Order of two Bloch levels at Γ in a simple cubic lattice with space group P4̄3m

A particle in the infinite continuum has H = −∇² + V, with

V = −0.4 C₁ − 0.1 C₂ − 0.6 C₃
C₁ = cos x + cos y + cos z
C₂ = cos(x + y) + cos(x − y) + cyclic
C₃ = sin x sin y sin z

Lengths are in units of a/2π and energies of (2πħ/a)²/2m, for a cube of side a. Reciprocal vectors G = (h, j, l) have integer entries, and |G|² = h² + j² + l².

At Bloch vector k = (0, 0, 0), sector A is even under (x, y, z) → (y, x, z), and odd under (−y, −x, z). Sector B is even under (x, −y, −z), and odd under (−y, −x, z). Bound their lowest levels, E_A and E_B, and Δ = E_B − E_A. “+ cyclic” adds the two images, under x → y → z → x, of all the terms before it in its sum.

Bounds are rounded outwards (lower ones down, upper ones up). Percentages, and bounds on Δ for this V, come from the printed numbers.

Term by term V ≥ −(0.4×3 + 0.1×6 + 0.6×1) = −2.4, and subdividing the cell proves V ≥ v = −1.81.

Sector A has symmetrized waves of kinetic energy 1, 2, 2, …, of which 15 are needed.

function | kinetic energy t | mean square
f₁ = sin x + sin y | 1 | 1
f₂ = sin(x + y) | 2 | 1/2
f₃ = sin x sin z + sin y sin z | 2 | 1/2
f₄ = sin x cos z + sin y cos z | 2 | 1/2
f₅ = sin(x + y) cos z | 3 | 1/4
f₆ = sin 2x + sin 2y | 4 | 1
f₇ = sin(2x + y) + sin(x + 2y) | 5 | 1
f₈ = sin 2x sin z + sin 2y sin z | 5 | 1/2
f₉ = sin 2x cos z + sin 2y cos z | 5 | 1/2
f₁₀ = sin(2x − y) − sin(x − 2y) | 5 | 1
f₁₁ = sin(2x + y) sin z + sin(x + 2y) sin z | 6 | 1/2
f₁₂ = sin(2x + y) cos z + sin(x + 2y) cos z | 6 | 1/2
f₁₃ = sin(2x − y) sin z − sin(x − 2y) sin z | 6 | 1/2
f₁₄ = sin(2x + 2y) | 8 | 1/2
f₁₅ = sin(2x + 2y) sin z | 9 | 1/4

C₁f₁ = f₂ + f₄ + (1/2) f₆
C₂f₁ = 2 f₅ + (1/2) f₇ + f₉ + (1/2) f₁₀
C₃f₁ = (1/2) f₃ − (1/4) f₁₁ + (1/4) f₁₃
Vf₁ = −0.4 f₂ − 0.3 f₃ − 0.4 f₄ − 0.2 f₅ − 0.2 f₆ − 0.05 f₇ − 0.1 f₉ − 0.05 f₁₀ + 0.15 f₁₁ − 0.15 f₁₃
C₁f₂ = (1/2) f₁ + f₅ + (1/2) f₇
C₂f₂ = f₄ + (1/2) f₆ + f₁₂ + (1/2) f₁₄
C₃f₂ = (1/4) f₈ − (1/4) f₁₅
Vf₂ = −0.2 f₁ − 0.1 f₄ − 0.4 f₅ − 0.05 f₆ − 0.2 f₇ − 0.15 f₈ − 0.1 f₁₂ − 0.05 f₁₄ + 0.15 f₁₅

So f₁ has energy θ = 1, and squared couplings (after normalization) w₂ = 0.4²/2 = 0.08, w₃ = 0.3²/2 = 0.045, w₄ = 0.4²/2 = 0.08, w₅ = 0.2²/4 = 0.01, w₆ = 0.2² = 0.04, w₇ = 0.05² = 0.0025, w₉ = 0.1²/2 = 0.005, w₁₀ = 0.05² = 0.0025, w₁₁ = 0.15²/2 = 0.01125 and w₁₃ = 0.15²/2 = 0.01125. Orthogonal to f₁ and f₂, H ≥ t + v ≥ 2 − 1.81 = 0.19. So E = 0.03 is a lower bound if the Schur complement of H − E on f₁ and f₂ is nonnegative. Each other function lowers that by at most the product of its couplings over t + v − E, which leaves [[a, b], [b, c]], with
a = 0.97 − 0.125/0.16 − 0.01/1.16 − 0.04/2.16 − 0.01/3.16 − 0.0225/4.16 ≥ 0.153
c = 0.985 − 0.005/0.16 − 0.04/1.16 − 0.0025/2.16 − 0.05125/3.16 − 0.005/4.16 − 0.00125/6.16 − 0.005625/7.16 ≥ 0.899
|b| = |−0.2 − 0.02/0.16 − 0.02/1.16 − 0.01/2.16 − 0.01/3.16| ≤ 0.351
As a > 0 and ac ≥ b², E_A ≥ 0.03. From above, f₁ + u f₂ has energy (1 − 0.4 u + u²)/(1 + 0.5 u²), and u = 0.37 gives E_A ≤ 0.93.

Sector B starts at t = 1, 2, 4, …, of which ten are needed.

function | t | mean square
g₁ = cos x − cos y | 1 | 1
g₂ = cos x cos z − cos y cos z | 2 | 1/2
g₃ = cos 2x − cos 2y | 4 | 1
g₄ = cos 2x cos y − cos x cos 2y | 5 | 1/2
g₅ = cos 2x cos z − cos 2y cos z | 5 | 1/2
g₆ = cos x cos 2z − cos y cos 2z | 5 | 1/2
g₇ = cos 2x cos y cos z − cos x cos 2y cos z | 6 | 1/4
g₈ = sin 2x sin y sin z − sin x sin 2y sin z | 6 | 1/4
g₉ = cos 2x cos 2z − cos 2y cos 2z | 8 | 1/2
g₁₀ = sin 2x sin y sin 2z − sin x sin 2y sin 2z | 9 | 1/4

C₁g₁ = g₂ + (1/2) g₃
C₂g₁ = −g₁ + g₄ + g₅
C₃g₁ = (1/2) g₈
Vg₁ = 0.1 g₁ − 0.4 g₂ − 0.2 g₃ − 0.1 g₄ − 0.1 g₅ − 0.3 g₈
C₁g₂ = (1/2) g₁ + (1/2) g₅ + (1/2) g₆
C₂g₂ = −g₂ + (1/2) g₃ + g₇ + (1/2) g₉
C₃g₂ = (1/4) g₁₀
Vg₂ = −0.2 g₁ + 0.1 g₂ − 0.05 g₃ − 0.2 g₅ − 0.2 g₆ − 0.1 g₇ − 0.05 g₉ − 0.15 g₁₀

Here θ = 1 + 0.1 = 1.1, and w₂ = 0.4²/2 = 0.08, w₃ = 0.2² = 0.04, w₄ = 0.1²/2 = 0.005, w₅ = 0.1²/2 = 0.005 and w₈ = 0.3²/4 = 0.0225. Keeping g₁ and g₂, with E = 0.972 below 4 − 1.81:
a = 0.128 − 0.04/1.218 − 0.01/2.218 − 0.0225/3.218 ≥ 0.0836
c = 0.564 − 0.0025/1.218 − 0.04/2.218 − 0.0025/3.218 − 0.00125/5.218 − 0.005625/6.218 ≥ 0.5419
|b| = |−0.2 − 0.01/1.218 − 0.01/2.218| ≤ 0.2128
As a > 0 and ac ≥ b², E_B ≥ 0.972. From above, g₁ + u g₂ has energy (1.1 − 0.4 u + 1.05 u²)/(1 + 0.5 u²), and u = 0.37 gives E_B ≤ 1.026.

So far 0.042 ≤ Δ ≤ 0.996, which already puts A lower. Now let P project on a sector's n functions of least kinetic energy, listed above or not. Ritz's upper bound ignores the rest. Schur's lower bound keeps the couplings to them, but lowers V to −1.81 among them. Aronszajn's lowers W = V + 1.81 ≥ 0 to WP(PWP)⁻¹PW, and also bounds the second level, which Temple's inequality needs.

sector | n | Ritz (upper) | Schur | Aronszajn | Temple | (upper − best lower)/splitting | time
A | 1 | 1.00 | −0.02 | 0.07 | no bound | 381% | 4 ms
A | 4 | 0.82 | 0.64 | 0.67 | 0.30 | 61% | 5 ms
A | 13 | 0.7603 | 0.7510 | 0.7514 | 0.7285 | 3.6% | 5 ms
A | 29 | 0.75413 | 0.75398 | 0.75399 | 0.75305 | 0.057% | 7 ms
A | 74 | 0.75400771 | 0.75400743 | 0.75400744 | 0.75400356 | 0.00011% | 18 ms
B | 1 | 1.10 | 0.10 | 0.14 | −3.25 | 394% | 4 ms
B | 3 | 1.011 | 0.989 | 0.990 | 0.962 | 8.6% | 3 ms
B | 8 | 0.99830 | 0.99786 | 0.99787 | 0.99595 | 0.18% | 4 ms
B | 20 | 0.9979657 | 0.9979588 | 0.9979589 | 0.9978980 | 0.0028% | 5 ms
B | 46 | 0.99795978 | 0.99795976 | 0.99795976 | 0.99795960 | 8.2×10⁻⁶% | 11 ms

Hence 0.24395205 ≤ Δ ≤ 0.24395234, and A is lower. Among all the levels at this k (uncertified), E_A is shared by bands 2 to 4 and E_B is shared by bands 6 and 7.

First-order perturbation theory gives Δ = 0.1. Second order gives 1 − 0.205/1 − 0.01/2 − 0.04/3 − 0.01/4 − 0.0225/5 ≈ 0.76967 for A, which is provably too high, by about 6.4% of |Δ|. For B it gives 1.1 − 0.08/1 − 0.04/3 − 0.01/4 − 0.0225/5 ≈ 0.99967, which is provably too high, by about 0.70% of |Δ|.

With λV in place of V, the two unrounded second-order sums predict Δ ≈ 0.1 λ + 0.13 λ².

λ | predicted | certified Δ
−1 | 0.0300 | [−0.00869, −0.00868]
0.25 | 0.0331 | [0.0336, 0.0337]
0.5 | 0.0825 | [0.0858, 0.0859]
1 | 0.230 | [0.243, 0.244]
2 | 0.720 | [0.694, 0.695]
4 | 2.48 | [1.66, 1.67]